Raising a lower bound with T1 and T2 operators, a few at a time: 6 electrons in 5 orbitals of acrylamide with its C2–C3 bond stretched to 2.30 Å

Acrylamide (C₃H₅NO, SMILES C=CC(N)=O, with its heavy atoms numbered from the left), with its C2–C3 bond stretched from 1.49 to 2.30 Å. Bond lengths in Å: C3–O 1.21. We keep 6 electrons in 5 delocalized RHF/6-31G orbitals, named by their main parts, and freeze the other 32. Filled in the mean field: 1 = π(C3–O) + p(N), 2 = σ(C2–C3), 3 = π(C3–O) − p(N). Empty: 4 = σ*(C2–C3), 5 = π*(C3–O).

Let a_p and b_p remove an up and a down electron from orbital p, and E_pq = a_p†a_q + b_p†b_q. Then H = Σ h_pq E_pq + ½ Σ (pq|rs) (E_pq E_rs − δ_qr E_ps) is defined by these rounded integrals, with h_pq = h_qp and (pq|rs) = (qp|rs) = (rs|pq). Any others are set to zero. That can drop small repulsion integrals. With that and the rounding, this H is only a model of the active space. Energies are in millihartree.
h11 = −2295, h22 = −2109, h33 = −2069, h44 = −1760, h55 = −1999, h13 = −32, h15 = −128, h24 = 313, h35 = 1
(11|11) = 439, (11|22) = 304, (11|33) = 422, (11|44) = 312, (11|55) = 457, (22|22) = 511, (22|33) = 252, (22|44) = 483, (22|55) = 376, (33|33) = 464, (33|44) = 264, (33|55) = 398, (44|44) = 500, (44|55) = 377, (55|55) = 533
(12|12) = 11, (13|13) = 167, (14|14) = 8, (15|15) = 107, (24|24) = 153, (25|25) = 28, (34|34) = 2, (35|35) = 90, (45|45) = 22
(11|13) = 35, (11|15) = −6, (11|24) = −86, (11|35) = −22, (22|13) = 10, (22|15) = 80, (22|24) = −33, (22|35) = 8, (33|13) = −22, (33|15) = −62, (33|24) = −58, (33|35) = 8, (44|13) = 23, (44|15) = 62, (44|24) = −2, (44|35) = −3, (55|13) = 52, (55|15) = 54, (55|24) = −125, (55|35) = −23
(12|14) = −8, (12|25) = 17, (12|45) = −14, (13|15) = −21, (13|24) = −7, (13|35) = −116, (14|25) = −13, (14|34) = 2, (14|45) = 10, (15|24) = −40, (15|35) = 34, (23|25) = 2, (23|45) = −2, (24|35) = −4, (25|34) = −2, (25|45) = −24

E₀ is the lowest energy of this finite-basis H for 6 electrons with total spin 0. ⟨H⟩ is linear in the moments γ_pq = ⟨E_pq⟩ and Γ(pq|rs) = ⟨E_pq E_rs⟩ − δ_qr γ_ps, the spin-free one- and two-electron reduced density matrices (RDMs). As H is real, we can take the state to be real, with γ_pq = γ_qp and Γ(pq|rs) = Γ(rs|pq) = Γ(qp|sr). Minimizing ⟨H⟩ over all values of the moments that meet a chosen set of necessary conditions is a semidefinite program, and gives a lower bound (the variational 2-RDM method, or bootstrap).

Our operators are the excitations E_pq, the triplet excitations M_pq = √6 b_p†a_q, the singlet pairs S_pq = b_q a_p + b_p a_q, the triplet pairs T_pq = √6 a_q a_p, the hole pairs S† and T†, and c_p = √2 a_p and c†. The square roots only clear fractions. Averaging a state over all directions of its spin leaves γ and Γ unchanged, so we always do so, for trial states too. Then γ and Γ determine the averages of our operators' products, through ⟨a_p†a_q⟩ = γ_pq/2, ⟨a_p†b_r†b_s a_q⟩ = [2Γ(pq|rs) + Γ(ps|rq)]/6 and ⟨a_p†a_r†a_s a_q⟩ = [Γ(pq|rs) − Γ(ps|rq)]/6, and the same with a and b exchanged.

The N-representability conditions that we impose are:
- Sum rules, two for the number of electrons and one for the total spin: Σ γ_pp = 6, Σ_r Γ(pq|rr) = 5γ_pq and Σ_r Γ(pr|rq) = −γ_pq.
- The square O†O has ⟨O†O⟩ ≥ 0 for every real combination O of the operators in a chosen basis, so that their moment matrix ⟨A†B⟩ is positive semidefinite. It has a block for each type of operator, and the constant 1 counts as type E. Complete blocks give the P (S, T), Q (S†, T†) and G (E, M) conditions.

For a cubic operator O, the three-body terms cancel in the anticommutator {O†, O} = O†O + OO†, which we take as its square. So ⟨{O†, O}⟩ ≥ 0 is one more condition on the same moments (Erdahl). Cubic operators in the basis get blocks of their own, with entries ⟨{A†, B}⟩. The blocks Ec and Ma hold the products E_pq c_r (spin 1/2) and M_pq a_r (spin 3/2), and if complete they give the T2 condition. Sc and Ta hold S_pq c_r (spin 1/2) and T_pq a_r (spin 3/2), and give T1. Not all are independent, as S_pq c_r + S_qr c_p + S_rp c_q = 0.

This H is small enough to diagonalize, so we do that first. To make a trial state, we take the main kets of the exact lowest state, and optimize and round their amplitudes. This trial state, which we don't normalize, gives an upper bound. In its kets, pq creates the singlet pair a_p†b_q† + a_q†b_p†, and pp creates a_p†b_p†.
ψ = 1000|11 22 33⟩ − 190|11 33 44⟩ − 98|11 22 55⟩ − 95|22 33 55⟩ + 47|13 22 55⟩ + 33|15 22 33⟩ − 27|12 33 45⟩ + 22|11 22 35⟩ + 21|33 44 55⟩ − 20|11 33 55⟩ + 18|11 44 55⟩ + 17|11 24 33⟩ − 11|11 24 55⟩ + 11|15 24 33⟩ − 10|13 44 55⟩ − 9|15 33 44⟩ − 8|11 23 45⟩ − 7|11 35 44⟩ − 5|22 33 44⟩ − 4|24 33 55⟩ + 3|13 24 55⟩
Its energy is U ≈ −8032.193, and its correlation energy, counted from its first ket, is 56. The orbitals hold 1.97, 1.92, 1.98, 0.08 and 0.05 electrons. By the gap we mean U minus the lower bound, and by a gain or loss a rise or fall of the lower bound. We also use E₀ to judge our progress and decide when to stop.

We start with every linear and quadratic operator in the basis. The bound is then −8034.855.

At each step we look for single operators or small groups that would rule out the current minimizer, and shortlist them, mainly by cheap estimates that use ψ. We try each candidate by solving again, and keep the one that raises the bound most per operator. Those that we show or work through are picked afterwards: the winner, and a sample that favours large gains and violations. Choices are made before rounding, and ties or very near ties are broken arbitrarily. Gains, losses and computed bounds follow from the rounded gaps, so a very small gain or loss shows as zero. Moments, matrix entries, weights and other diagnostics are each rounded from unrounded values, so they can disagree in the last digits, or show as zero when small. Numbers are computed in floating point unless they are called proved. Proved bounds are rounded outwards, and the windows between them come from the printed numbers, as do percentages. By the minimizer we mean the optimal moments, taken near their analytic centre if they aren't unique.

In tables, O combines the new operators, and perhaps some already in the basis, so that its square has a negative average at the minimizer.

Steps 1 to 11, showing only what we keep:
step | gap | add | O | ⟨{O†, O}⟩ | in ψ | gain
1 | 2.662 | E12c2, E52c4, E54c2 | E54c2 − 0.8 E52c4 − 0.5 E12c2 | −0.024 | 0.0083 | 0.524
2 | 2.138 | E25c4 | E52c4 + 0.04 E25c4 | −0.0057 | 0.0036 | 0.383
3 | 1.755 | E32c2 | E54c2 − 0.4 E12c2 − 0.3 E32c2 | −0.0046 | 0.011 | 0.245
4 | 1.510 | E54c4 | E54c2 + 0.5 E52c4 − 0.4 E12c2 + 0.2 E54c4 | −0.0039 | 0.0037 | 0.159
5 | 1.351 | E24c5 | E54c2 − 0.4 E12c2 + 0.2 E54c4 − 0.03 E24c5 − 0.03 E25c4 | −0.0018 | 0.0034 | 0.143
6 | 1.208 | E14c4 | E54c2 − 0.8 E12c2 + 0.2 E54c4 − 0.1 E14c4 − 0.02 E24c5 − 0.02 E25c4 | −0.0027 | 0.0026 | 0.149
7 | 1.059 | E12c4 | E12c4 − 0.9 E54c2 + 0.53 E12c2 − 0.5 E54c4 + 0.08 E14c4 | −0.0034 | 0.0086 | 0.114
8 | 0.945 | E32c4 | E52c4 + 0.5 E12c4 + 0.5 E32c4 − 0.2 E54c4 + 0.02 E25c4 | −0.0013 | 0.0031 | 0.047
9 | 0.898 | E15c5 | (no short one found with round coefficients and a sizeable violation) | – | – | 0.032
10 | 0.866 | E34c4 | (no short one found with round coefficients and a sizeable violation) | – | – | 0.024
11 | 0.842 | E21c4 | E52c4 + 0.6 E12c4 + 0.44 E32c4 − 0.2 E54c4 − 0.08 E21c4 + 0.02 E25c4 | −0.00030 | 0.0033 | 0.024

If a square averages to −v at the minimizer, forcing it up to zero should raise the bound by about kv²/2, where k is its stiffness. A new operator often gains more than that, since it allows other squares too. One extra solve gives the stiffness of every square: 1/k = gᵀ(∇²Φ)⁻¹g, where g is the gradient of that average with respect to the independent moments, and Φ = −μ Σ log det is the interior-point solver's barrier, summed over the blocks and scalar inequalities, at the central path's point with μ = gap/200.

Step 12. The gap is 0.818. We try 52 candidates, and show 9.
add | lowest eigenvector of the enlarged matrix | eigenvalue −v | eigenvector's square in ψ | k | kv²/2 | gain
E14c2 | 0.6 E54c2 − 0.6 E14c2 − 0.4 E12c2 − 0.2 E12c4 + … | −0.00067 | 0.0010 | 14000 | 0.003 | 0.016
E41c4 | 0.9 E52c4 + 0.2 E12c4 + 0.2 E32c4 − 0.03 E41c4 + … | −0.000067 | 0.00085 | 890000 | 0.002 | 0.005
E44c5 | 0.7 E54c2 − 0.5 E12c2 − 0.3 E12c4 + 0.02 E44c5 + … | −0.00011 | 0.00082 | 2800000 | 0.017 | 0.018
E51c1 | 0.7 E54c2 − 0.5 E12c2 − 0.4 E12c4 + 0.006 E51c1 + … | −0.000054 | 0.0012 | 1900000 | 0.003 | 0.006
E52c2 | 0.8 E52c4 + 0.4 E54c2 + 0.2 E54c4 + 0.02 E52c2 + … | −0.00021 | 0.00067 | 180000 | 0.004 | 0.011
M12a4, M22a5 | 0.9 M12a4 + 0.4 M22a5 | −0.0018 | 0.0015 | 3900 | 0.006 | 0.005
M12a4, M22a5, M42a5 | 0.9 M12a4 + 0.4 M22a5 + 0.03 M42a5 | −0.0020 | 0.0011 | 3800 | 0.008 | 0.006
M12a4, M22a5, M44a5 | 0.9 M12a4 + 0.3 M22a5 − 0.3 M44a5 | −0.0023 | 0.0017 | 4100 | 0.011 | 0.008
S15c4, S22c4, S44c2 | 0.8 S44c2 + 0.4 S15c4 − 0.4 S22c4 | −0.0026 | 0.0013 | 3100 | 0.010 | 0.009
We keep E44c5, which takes two electrons from σ*(C2–C3) and π*(C3–O) and puts one into σ*(C2–C3).

The dual solution is a certificate: it writes ⟨H⟩ as the bound plus nonnegative terms, such as weighted squares. A term's slack is its value in ψ, so the slacks add up to the gap and show where the bound, or ψ, falls short. In a tight certificate, an operator's square can therefore have a large weight only if the operator nearly annihilates ψ. A certificate's split into squares isn't unique, so squares that we quote in different places can come from different splits.

Step 13. The gap is 0.800. We try 50 candidates, and show 9.
Slack in each block or other part of the certificate, leaving out any that rounds to zero: E 0.37, M 0.07, S 0.08, S† 0.09, T† 0.03, Ec 0.16.
Terms with most slack, taking at most one from each block: the square of E15 + 0.79 E35 − 0.24 E24 − 0.34 + … with weight 127 has 0.17; the square of E54c2 − 0.71 E12c2 − 0.42 E12c4 + 0.36 E54c4 + … with weight 77 has 0.13.
The minimizer has Γ(22|44) = 0.009 (0.005 in ψ) and Γ(12|45) = 0.0382 (0.0349 in ψ; coefficient −28 in ⟨H⟩, counting every term with this moment). For A = M22a4, B = M12a5 and C = M32a5,
⟨{A†, A}⟩ = 3γ22 − 3Γ(22|22) − Γ(22|44) − 2Γ(24|42) = 0.0084
⟨{A†, B}⟩ = −2Γ(12|45) − Γ(15|42) = −0.0490, ⟨{B†, B}⟩ = 3γ11 − 2Γ(11|22) − 2Γ(11|55) − Γ(12|21) − Γ(15|51) + Γ(22|55) − Γ(25|52) = 0.263
⟨{A†, C}⟩ = −2Γ(23|54) − Γ(24|53) = −0.021, ⟨{B†, C}⟩ = 3γ13 − Γ(12|23) − 2Γ(13|22) − 2Γ(13|55) − Γ(15|53) = 0.048, ⟨{C†, C}⟩ = 3γ33 − 2Γ(22|33) + Γ(22|55) − Γ(23|32) − Γ(25|52) − 2Γ(33|55) − Γ(35|53) = 0.27
So O = A + 0.2B + 0.05C has ⟨{O†, O}⟩ = −0.0011, against 0.0012 in ψ.
Adding M12a5, M22a4 and M32a5 would give the enlarged matrix the lowest eigenvalue −0.0013, whose eigenvector's square has stiffness 7900, which suggests a gain of 0.007. They gain 0.005, though none of them helps alone.
Other candidates:
add | eigenvector | −v | in ψ | k | kv²/2 | gain
E14c2 | 0.6 E54c2 − 0.6 E14c2 − 0.4 E12c2 − 0.2 E12c4 + … | −0.00069 | 0.0010 | 14000 | 0.003 | 0.015
E45c4 | 0.5 E52c4 − 0.5 E54c2 + 0.4 E12c4 − 0.3 E45c4 + … | −0.00082 | 0.0014 | 19000 | 0.006 | 0.017
E51c5 | E52c4 + 0.2 E12c4 + 0.1 E32c4 − 0.06 E51c5 + … | −0.00014 | 0.00060 | 760000 | 0.007 | 0.011
E55c5 | 0.7 E54c2 − 0.5 E12c2 − 0.3 E12c4 − 0.05 E55c5 + … | −0.00010 | 0.00089 | 1900000 | 0.010 | 0.013
M12a4, M22a5 | 0.9 M12a4 + 0.4 M22a5 | −0.0019 | 0.0015 | 4200 | 0.008 | 0.006
M12a4, M22a5, M44a5 | 0.9 M12a4 + 0.3 M22a5 − 0.3 M44a5 | −0.0024 | 0.0018 | 4400 | 0.013 | 0.009
M22a4, M52a5, M54a5 | 0.7 M22a4 + 0.6 M54a5 + 0.4 M52a5 | −0.0019 | 0.0018 | 4000 | 0.007 | 0.007
S15c4, S22c4, S44c2 | 0.8 S44c2 + 0.4 S15c4 − 0.4 S22c4 | −0.0028 | 0.0013 | 3200 | 0.013 | 0.011
We keep E45c4, which takes two electrons from σ*(C2–C3) and π*(C3–O) and puts one into σ*(C2–C3).

Step 14. The gap is 0.783. We try 50 candidates, and show 6.
Gains from some candidates: E14c2 → 0.014; E53c5 → 0.012; M12a4, M21a4 and M44a5 → 0.004; M12a5, M22a4 and M32a5 → 0.010; S14c5, S44c2 and S55c2 → 0.002; S35c2, S44c2 and S55c2 → 0.004.
A larger group can help where its members can't. So when progress is slow, we may also add many of a block's operators at once, and repeatedly drop those that the certificate needs least. Of the groups along the way that are small enough for one step (never over 14) and keep over 15% of the gain that the pruning starts with, we take the one that gains most per operator. Blocks that are hardly violated or lack fewer than four operators are left out. A dash means that the operators added gain too little to be worth pruning, or that pruning left no such group. In block Ec the pruning starts from only 64 of the missing operators.
block | lowest eigenvalue if complete | missing operators | gain from all | group left by pruning | its gain | per operator
Ec | −0.013 | 110 | 0.714 | E11c3, E14c2, E15c1, E24c1, E31c5, E33c3, E35c5, E42c1, E42c5, E45c2, E51c5, E53c5, E55c3 | 0.217 | 0.017
Ma | −0.0079 | 50 | 0.480 | M11a5, M12a4, M21a4, M22a5, M31a5, M41a2, M42a5, M51a3, M52a4 | 0.129 | 0.014
Sc | −0.010 | 50 | 0.325 | S11c3, S25c4, S33c1, S44c1, S55c1 | 0.078 | 0.016
We keep E11c3, E14c2, E15c1, E24c1, E31c5, E33c3, E35c5, E42c1, E42c5, E45c2, E51c5, E53c5 and E55c3.

Step 15. The gap is 0.566. We try 38 candidates, and show 9.
add | eigenvector | −v | in ψ | k | kv²/2 | gain
E11c1 | 0.5 E33c3 + 0.5 E51c5 + 0.3 E53c5 + 0.008 E11c1 + … | −0.000059 | 0.0013 | 430000 | 0.001 | 0.002
E13c1 | 0.6 E54c2 − 0.5 E12c2 − 0.4 E52c4 − 0.09 E13c1 + … | −0.000044 | 0.00073 | 680000 | 0.001 | 0.003
E22c3, E44c3 | 0.5 E14c2 − 0.3 E44c3 − 0.3 E22c3 + 0.3 E11c3 + … | −0.0013 | 0.00089 | 15000 | 0.013 | 0.019
E23c2, E44c3 | 0.7 E14c2 + 0.3 E23c2 + 0.3 E54c2 + 0.2 E11c3 + … | −0.0010 | 0.0017 | 12000 | 0.006 | 0.012
E34c2 | 0.6 E54c2 − 0.4 E12c2 − 0.4 E14c2 − 0.2 E34c2 + … | −0.00025 | 0.00045 | 170000 | 0.005 | 0.020
E44c1 | 0.6 E54c2 − 0.5 E12c2 − 0.3 E33c3 + 0.013 E44c1 + … | −0.000039 | 0.00068 | 1700000 | 0.001 | 0.005
E51c1 | 0.5 E14c2 − 0.4 E52c4 + 0.4 E51c5 − 0.015 E51c1 + … | −0.00021 | 0.00072 | 600000 | 0.013 | 0.023
E53c1 | 0.5 E33c3 + 0.5 E51c5 + 0.3 E53c5 + 0.006 E53c1 + … | −0.00010 | 0.0011 | 970000 | 0.005 | 0.009
E55c1 | 0.5 E33c3 + 0.5 E14c2 + 0.3 E53c5 − 0.2 E55c1 + … | −0.00031 | 0.0010 | 210000 | 0.010 | 0.022
We keep E51c1, which takes two electrons from π(C3–O) + p(N) and puts one into π*(C3–O).

Step 16. The gap is 0.543. We try 40 candidates, and show 8.
Terms with most slack: the square of E14c2 − 0.92 E54c2 + 0.85 E33c3 + 0.83 E51c5 + … with weight 31 has 0.11; the square of E15 − 0.57 E24 − 0.16 E42 − 0.17 + … with weight 168 has 0.09.
add | eigenvector | −v | in ψ | k | kv²/2 | gain
E23c2, E23c4, E44c3 | 0.7 E14c2 + 0.4 E23c2 + 0.2 E54c2 + 0.2 E11c3 + … | −0.0011 | 0.0018 | 9300 | 0.006 | 0.011
E23c2, E44c3 | 0.7 E14c2 + 0.3 E23c2 + 0.3 E54c2 + 0.2 E11c3 + … | −0.00090 | 0.0016 | 12000 | 0.005 | 0.009
E25c2 | 0.4 E54c2 + 0.4 E51c5 + 0.4 E33c3 − 0.1 E25c2 + … | −0.00020 | 0.0010 | 280000 | 0.006 | 0.010
E31c1 | 0.7 E52c4 + 0.3 E33c3 + 0.3 E12c2 − 0.2 E31c1 + … | −0.000077 | 0.00073 | 730000 | 0.002 | 0.005
E34c2 | 0.6 E54c2 − 0.5 E12c2 + 0.4 E52c4 − 0.2 E34c2 + … | −0.00027 | 0.00038 | 180000 | 0.007 | 0.022
E41c2 | 0.5 E14c2 + 0.3 E21c4 − 0.3 E45c4 − 0.04 E41c2 + … | −0.00044 | 0.0013 | 56000 | 0.005 | 0.010
E41c4 | 0.5 E54c2 − 0.4 E12c2 − 0.3 E33c3 − 0.024 E41c4 + … | −0.000033 | 0.00073 | 1900000 | 0.001 | 0.005
E55c5 | 0.5 E33c3 + 0.5 E51c5 + 0.3 E52c4 − 0.2 E55c5 + … | −0.00034 | 0.0010 | 280000 | 0.016 | 0.021
We keep E34c2, which takes two electrons from σ(C2–C3) and σ*(C2–C3) and puts one into π(C3–O) − p(N). Since E34c2 puts an electron into the nearly full π(C3–O) − p(N), and its adjoint puts an electron into the nearly full σ(C2–C3), both nearly annihilate ψ, and its square averages to only 0.0069 there.

Step 17. The gap is 0.521. We try 39 candidates, and show 10.
Slack by part: E 0.13, M 0.07, S 0.03, S† 0.08, T† 0.02, Ec 0.19.
add | eigenvector | −v | in ψ | k | kv²/2 | gain
E11c5 | 0.5 E33c3 + 0.4 E51c5 + 0.3 E52c4 + 0.04 E11c5 + … | −0.000077 | 0.0010 | 980000 | 0.003 | 0.005
E13c5 | 0.5 E33c3 + 0.5 E51c5 + 0.4 E14c2 + 0.08 E13c5 + … | −0.00012 | 0.00090 | 660000 | 0.005 | 0.010
E21c2 | 0.5 E33c3 + 0.5 E51c5 + 0.3 E52c4 − 0.007 E21c2 + … | −0.000066 | 0.0010 | 790000 | 0.002 | 0.004
E22c1 | 0.5 E33c3 + 0.5 E51c5 + 0.4 E52c4 + 0.004 E22c1 + … | −0.000071 | 0.0010 | 710000 | 0.002 | 0.004
E22c3, E23c2, E44c3 | 0.6 E14c2 − 0.3 E44c3 + 0.3 E11c3 − 0.3 E32c2 + … | −0.0016 | 0.0011 | 11000 | 0.014 | 0.018
E22c3, E44c3 | 0.5 E14c2 − 0.3 E44c3 − 0.3 E22c3 + 0.3 E11c3 + … | −0.0014 | 0.00095 | 15000 | 0.015 | 0.016
E25c2, E35c1 | 0.5 E33c3 + 0.5 E51c5 + 0.3 E54c2 + 0.3 E53c5 + … | −0.00053 | 0.00084 | 160000 | 0.022 | 0.028
E31c1 | 0.7 E52c4 + 0.4 E33c3 + 0.3 E12c2 − 0.1 E31c1 + … | −0.000064 | 0.00072 | 880000 | 0.002 | 0.004
E41c2 | 0.5 E14c2 + 0.4 E21c4 − 0.4 E45c4 − 0.05 E41c2 + … | −0.00083 | 0.0013 | 21000 | 0.007 | 0.011
E55c5 | 0.5 E33c3 + 0.4 E51c5 + 0.4 E52c4 − 0.2 E55c5 + … | −0.00034 | 0.0010 | 310000 | 0.018 | 0.021
We keep E55c5, which takes two electrons from π*(C3–O) and puts one into π*(C3–O).

Step 18. The gap is 0.500. We try 37 candidates, and show 6.
The minimizer has γ24 = 0.0337 (0.0308 in ψ; coefficient 626 in ⟨H⟩) and γ44 = 0.0765 (0.0752 in ψ). For A = S22c4, B = S44c2 and C = S15c4,
⟨{A†, A}⟩ = 8 − 8γ22 − 4γ44 + 4Γ(22|22) + 4Γ(22|44) = 0.0057
⟨{A†, B}⟩ = 4γ24 − 4Γ(22|24) − 4Γ(24|44) = 0.0016, ⟨{B†, B}⟩ = 8 − 4γ22 − 8γ44 + 4Γ(22|44) + 4Γ(44|44) = 0.0040
⟨{A†, C}⟩ = 4Γ(12|52) = 0.0083, ⟨{B†, C}⟩ = −2Γ(12|54) − 2Γ(14|52) = −0.0056, ⟨{C†, C}⟩ = 4 − 2γ11 − 2γ44 − 2γ55 + Γ(11|44) + 2Γ(11|55) + 2Γ(15|51) + Γ(44|55) = 0.0237
So O = A − B − 0.6C has ⟨{O†, O}⟩ = −0.0016, against 0.0018 in ψ.
Adding S15c4, S22c4 and S44c2 would give eigenvalue −0.00067 and stiffness 5200, so we expect 0.001. They gain 0.001.
Other candidates:
add | eigenvector | −v | in ψ | k | kv²/2 | gain
E13c1 | 0.5 E14c2 + 0.4 E12c4 + 0.3 E52c4 + 0.1 E13c1 + … | −0.000086 | 0.0010 | 110000 | <0.001 | 0.003
E13c5 | 0.4 E45c4 − 0.4 E52c4 + 0.3 E14c2 + 0.2 E13c5 + … | −0.00030 | 0.00081 | 52000 | 0.002 | 0.007
E23c2 | 0.6 E14c2 + 0.4 E54c2 + 0.3 E51c5 + 0.025 E23c2 + … | −0.000044 | 0.00079 | 890000 | 0.001 | 0.003
E51c3 | 0.5 E33c3 + 0.5 E51c5 + 0.3 E14c2 − 0.005 E51c3 + … | −0.000043 | 0.0011 | 810000 | 0.001 | 0.003
E53c3 | 0.4 E55c5 − 0.4 E52c4 + 0.4 E45c4 + 0.04 E53c3 + … | −0.00070 | 0.00060 | 140000 | 0.034 | 0.033
We keep E53c3, which takes two electrons from π(C3–O) − p(N) and puts one into π*(C3–O). To see why E55c5 and E53c3 go together, note that E55c5|11 22 55⟩ = E53c3|11 22 33⟩. These kets have amplitudes −98 and 1000 in ψ, so they cancel in E55c5 + 0.098 E53c3. Its square averages to 0.035 in ψ, against 0.054 for E55c5 alone.

Step 19. The gap is 0.467. We try 36 candidates, and show 8.
The minimizer has Γ(44|55) = 0.013 (0.009 in ψ). For A = M52a4 and B = M24a5,
⟨{A†, A}⟩ = 3γ55 + Γ(22|44) − 2Γ(22|55) − Γ(24|42) − Γ(25|52) − 2Γ(44|55) − Γ(45|54) = 0.00210
⟨{A†, B}⟩ = 3Γ(25|25) = −0.1140, ⟨{B†, B}⟩ = 3γ22 − 2Γ(22|44) − 2Γ(22|55) − Γ(24|42) − Γ(25|52) + Γ(44|55) − Γ(45|54) = 5.62
So O = A + 0.02B has ⟨{O†, O}⟩ = −0.00021, against 0.00012 in ψ.
Adding M24a5 and M52a4 would give eigenvalue −0.00021 and stiffness 7900, so we expect less than 0.001. They gain 0.000.
Other candidates:
add | eigenvector | −v | in ψ | k | kv²/2 | gain
E13c1 | 0.5 E12c4 + 0.4 E33c3 + 0.3 E14c2 + 0.2 E13c1 + … | −0.00021 | 0.0016 | 100000 | 0.002 | 0.008
E22c3 | 0.5 E14c2 + 0.4 E33c3 + 0.4 E51c5 − 0.01 E22c3 + … | −0.000026 | 0.00094 | 1100000 | <0.001 | 0.001
E33c5 | 0.7 E14c2 + 0.3 E12c2 − 0.3 E54c2 − 0.04 E33c5 + … | −0.000080 | 0.0013 | 36000 | <0.001 | 0.003
E41c2 | 0.5 E12c4 − 0.4 E14c2 + 0.4 E32c4 + 0.05 E41c2 + … | −0.0010 | 0.0016 | 21000 | 0.011 | 0.008
E43c4 | 0.5 E52c4 − 0.4 E33c3 − 0.4 E51c5 + 0.03 E43c4 + … | −0.000056 | 0.00089 | 110000 | <0.001 | 0.003
E52c2 | 0.6 E54c2 − 0.5 E12c2 + 0.3 E52c4 − 0.03 E52c2 + … | −0.00038 | 0.00065 | 65000 | 0.005 | 0.026
E55c1 | 0.5 E33c3 + 0.3 E14c2 + 0.3 E12c4 − 0.2 E55c1 + … | −0.00027 | 0.00085 | 150000 | 0.005 | 0.012
We keep E52c2, which takes two electrons from σ(C2–C3) and puts one into π*(C3–O).

Step 20. The gap is 0.441. We try 49 candidates, and show 4.
Gains from some candidates: E23c4 → 0.008; E25c2 and E35c3 → 0.026; E41c2 → 0.007; E53c1 → 0.007.
We again add many operators at once and prune them. In block Ec the pruning starts from only 64 of the missing operators.
block | lowest eigenvalue if complete | missing operators | gain from all | group left by pruning | its gain | per operator
Ec | −0.0042 | 92 | 0.372 | E11c1, E21c2, E22c1, E24c3, E25c2, E31c3, E33c5, E35c3, E41c4, E44c1, E53c1, E55c1 | 0.151 | 0.013
Ma | −0.0046 | 50 | 0.191 | – | – | –
Sc | −0.0024 | 50 | 0.078 | – | – | –
We keep E25c2 and E35c3.

Steps 21 to 24, showing only what we keep:
step | gap | add | O | ⟨{O†, O}⟩ | in ψ | gain
21 | 0.415 | E23c4 | (no short one found with round coefficients and a sizeable violation) | – | – | 0.010
22 | 0.405 | E11c5 | (no short one found with round coefficients and a sizeable violation) | – | – | 0.013
23 | 0.392 | E22c5 | (no short one found with round coefficients and a sizeable violation) | – | – | 0.014
24 | 0.378 | E55c1 | (no short one found with round coefficients and a sizeable violation) | – | – | 0.010

At steps 9 and 21 we also tried adding many operators at once and pruning them, but got no better small group. With 39 operators added, the bound is −8032.561 and the gap is 0.368. We stop here to keep the program small.

To judge what completing one block would gain, we can add up kv²/2 over the negative eigenvectors that it would have at the last minimizer:
block | lowest eigenvalue | Σ kv²/2 | gain
Ec | −0.0034 | 0.32 | 0.299
Ma | −0.0031 | 0.090 | 0.148
Sc | −0.0021 | 0.043 | 0.051
Ta | 0 | 0 | 0.000
Completing every cubic block would leave a gap of 0.063.

To see which of the first 18 choices still matter, we take each out of the final basis in turn:
operators | gain when added | loss if removed now
E12c2, E52c4, E54c2 | 0.524 | 0.273
E25c4 | 0.383 | 0.062
E32c2 | 0.245 | 0.035
E54c4 | 0.159 | 0.094
E24c5 | 0.143 | 0.021
E14c4 | 0.149 | 0.146
E12c4 | 0.114 | 0.073
E32c4 | 0.047 | 0.027
E15c5 | 0.032 | 0.168
E34c4 | 0.024 | 0.028
E21c4 | 0.024 | 0.031
E44c5 | 0.018 | 0.029
E45c4 | 0.017 | 0.033
E11c3, E14c2, E15c1, E24c1, E31c5, E33c3, E35c5, E42c1, E42c5, E45c2, E51c5, E53c5, E55c3 | 0.217 | 0.357
E51c1 | 0.023 | 0.033
E34c2 | 0.022 | 0.021
E55c5 | 0.021 | 0.031
E53c3 | 0.033 | 0.021

The sum-of-squares certificate for the conditions that we chose, rounded to rational numbers and verified in exact arithmetic, proves E₀ ≥ −8032.562. These are some of its main squares:
weight | operator | slack
160 | E15 − 0.58 E24 − 0.16 E42 − 0.13 E35 + … | 0.077
62 | S44 + 0.19 S22 + 0.14 S24 + 0.09 S55 + … | 0.014
79 | E52c4 + 0.69 E54c2 − 0.44 E12c2 + 0.35 E25c2 + … | 0.035
36 | E45c4 + 0.71 E55c5 + 0.49 E14c2 + 0.44 E44c5 + … | 0.019
32 | E54c2 − 0.77 E12c2 + 0.42 E11c5 − 0.41 E12c4 + … | 0.028
16 | E33c3 + 0.95 E14c2 + 0.71 E51c5 + 0.59 E24c1 + … | 0.045
Note that E24|11 33 44⟩ = E42|11 22 33⟩. These kets have amplitudes −190 and 1000 in ψ, so they cancel in E24 + 0.19 E42. Its square averages to 0.0066 in ψ, against 0.076 for E24 alone.
Note that S44|11 33 44⟩ = S22|11 22 33⟩. These kets have amplitudes −190 and 1000 in ψ, so they cancel in S44 + 0.19 S22. Its square averages to 0.0003 in ψ, against 0.14 for S44 alone.
Since E14c2 puts an electron into the nearly full π(C3–O) + p(N), and its adjoint puts an electron into the nearly full σ(C2–C3), both nearly annihilate ψ, and its square averages to only 0.0036 there.

With the trial state, we have proved −8032.562 ≤ E₀ ≤ −8032.192, a window of 0.370, or 0.66% of ψ's correlation energy. Our earlier diagonalization gave E₀ ≈ −8032.227, so the lower bound is off by 0.335 and the upper by 0.035.